The spinless Salpeter equation for a particle of mass 5 in a potential that changes its power

In the continuum in three dimensions (ħ = c = 1), H = √(p² + 25) + V(r), with V = 0.5(1 + r²)^(3/4). Bound the lowest level E for ℓ = 0, 1 and 2. Gaps are relative to the kinetic energy, without the rest mass.

Bounds are rounded outwards (lower ones down, upper ones up). Gaps and other percentages come from the printed numbers.

Two local substitutes for the root give lower bounds. One is Herbst's inequality, which in the sector ℓ is |p| ≥ C/r with C = 2Γ(ℓ/2 + 1)²/Γ(ℓ/2 + ½)². It's applied after √(p² + 25) ≥ s|p| + 5√(1 − s²) for any s in [0, 1]. The other uses that the square root is operator monotone: for any φ(r), 25 + p² ≥ M = 25 + φ′ + (2ℓ + 2)φ/r − φ², so H ≥ V + √M if M ≥ 0. From above, the root lies below each tangent (25 + p² + μ²)/(2μ), which gives a Schrödinger operator, and Ritz's method can take it exactly in momentum space. All bounds are proved in interval arithmetic. Brackets show the gap to the best bound on the other side.

For ℓ = 0, where the kinetic energy is about 0.263 (uncertified):
- With C = 2/π and s = 0.22, V + 0.22C/r ≥ 0.8629, with its minimum at r ≈ 0.59, and the mass adds about 4.8775, so E ≥ 5.740 (113%).
- φ = 3.9r/√(4 + r²) gives M = 25 + 11.7/√(4 + r²) − 15.21r²/(4 + r²) − 3.9r²/(4 + r²)^(3/2) and E ≥ 6.021 (6.4%), tightest at r ≈ 0.95.
- φ = 4.8r/√(4 + r²) − 0.536r/√(1 + r²) gives M = 25 − 1.608/√(1 + r²) + 14.4/√(4 + r²) − 0.287296r²/(1 + r²) + 5.1456r²/√(4 + 5r² + r⁴) − 23.04r²/(4 + r²) + 0.536r²/(1 + r²)^(3/2) − 4.8r²/(4 + r²)^(3/2) and E ≥ 6.0308 (2.6%), tightest at r ≈ 0 and 1.1.
- The best φ solves a Klein–Gordon problem: a validated node count shows 25 + p² ≥ max(6.03744 − V, 0)², so E ≥ 6.03744 (0.10%).
- The nonrelativistic tangent μ = 5 adds 5 to the level of p²/10 + V, at most 1.048590, so E ≤ 6.04859 (4.2%).
- The tangent μ = 5.26 adds about 5.006426 to the level of p²/10.52 + V, at most 1.035444, so E ≤ 6.04187 (1.7%).
- The radial function e^(−1.8r) has ⟨V⟩ ≈ 0.798693 and ⟨p²⟩ = 3.24, so Jensen's inequality would put its kinetic term below 5.314133. Its momentum density, ∝ p²/(p² + 3.24)⁴, gives about 5.296962, so E ≤ 6.09566 (22%).
- Polynomials of 4, 6 and 8 terms times e^(−5r) give E ≤ 6.041139, 6.037768 and 6.037710 (2.8 s).
So 6.03744 ≤ E ≤ 6.037710, a gap of 0.10%. The last Ritz step gained 21% of that.

For ℓ = 1, where the kinetic energy is about 0.426 (uncertified):
- With C = π/2 and s = 0.33, V + 0.33C/r ≥ 1.3553, with its minimum at r ≈ 0.93, and the mass adds about 4.7199, so E ≥ 6.075 (70%).
- φ = 47.2r/(25 + r²) gives M = 25 + 236/(25 + r²) − 2322.24r²/(25 + r²)² and E ≥ 6.3682 (1.5%), tightest at r ≈ 0 and 1.7.
- φ = 46.7r/(25 + r²) + 0.072r e^(−2r) gives M = 25 + 233.5/(25 + r²) − 2274.29r²/(25 + r²)² + 0.36e^(−2r) − 0.144r e^(−2r) − 6.7248r²e^(−2r)/(25 + r²) − 0.005184r²e^(−4r) and E ≥ 6.3731 (0.34%), tightest at r ≈ 0.65 and 1.4.
- The best φ gives E ≥ 6.37419 (0.086%).
- The nonrelativistic tangent μ = 5 adds 5 to the level of p²/10 + V, at most 1.398182, so E ≤ 6.39819 (5.6%).
- The tangent μ = 5.43 adds about 5.017026 to the level of p²/10.86 + V, at most 1.363789, so E ≤ 6.38082 (1.6%).
- The radial function r e^(−2.2r) has ⟨V⟩ ≈ 0.985280 and ⟨p²⟩ = 4.84, so Jensen's inequality would put its kinetic term below 5.462601. Its momentum density, ∝ p⁴/(p² + 4.84)⁶, gives about 5.445075, so E ≤ 6.43036 (13%).
- Polynomials of 4, 6 and 8 terms times r e^(−6r) give E ≤ 6.406775, 6.374593 and 6.374555 (3.5 s).
So 6.37419 ≤ E ≤ 6.374555, a gap of 0.086%. The last Ritz step gained 10% of that.

For ℓ = 2, where the kinetic energy is about 0.582 (uncertified):
- With C = 8/π and s = 0.4, V + 0.4C/r ≥ 1.8249, with its minimum at r ≈ 1.2, and the mass adds about 4.5826, so E ≥ 6.407 (50%).
- φ = 47.66r/(25 + r²) gives M = 25 + 333.62/(25 + r²) − 2366.7956r²/(25 + r²)² and E ≥ 6.6923 (0.95%), tightest at r ≈ 0 and 1.7.
- φ = 47.3r/(25 + r²) + 0.4r e^(−5r) gives M = 25 + 331.1/(25 + r²) − 2331.89r²/(25 + r²)² + 2.8e^(−5r) − 2r e^(−5r) − 37.84r²e^(−5r)/(25 + r²) − 0.16r²e^(−10r) and E ≥ 6.6950 (0.48%), tightest at r ≈ 0.75 and 1.5.
- The best φ gives E ≥ 6.69736 (0.076%).
- The nonrelativistic tangent μ = 5 adds 5 to the level of p²/10 + V, at most 1.737770, so E ≤ 6.73777 (6.9%).
- The tangent μ = 5.58 adds about 5.030143 to the level of p²/11.16 + V, at most 1.675652, so E ≤ 6.70580 (1.5%).
- The radial function r² e^(−2.6r) has ⟨V⟩ ≈ 1.135158 and ⟨p²⟩ = 6.76, so Jensen's inequality would put its kinetic term below 5.635602. Its momentum density, ∝ p⁶/(p² + 6.76)⁸, gives about 5.615194, so E ≤ 6.75036 (9.1%).
- Polynomials of 4, 6 and 8 terms times r² e^(−5r) give E ≤ 6.698394, 6.697824 and 6.697800 (2.8 s).
So 6.69736 ≤ E ≤ 6.697800, a gap of 0.076%. The last Ritz step gained 5.5% of that.

The step from ℓ = 0 to ℓ = 1 is therefore between 0.33648 and 0.33712.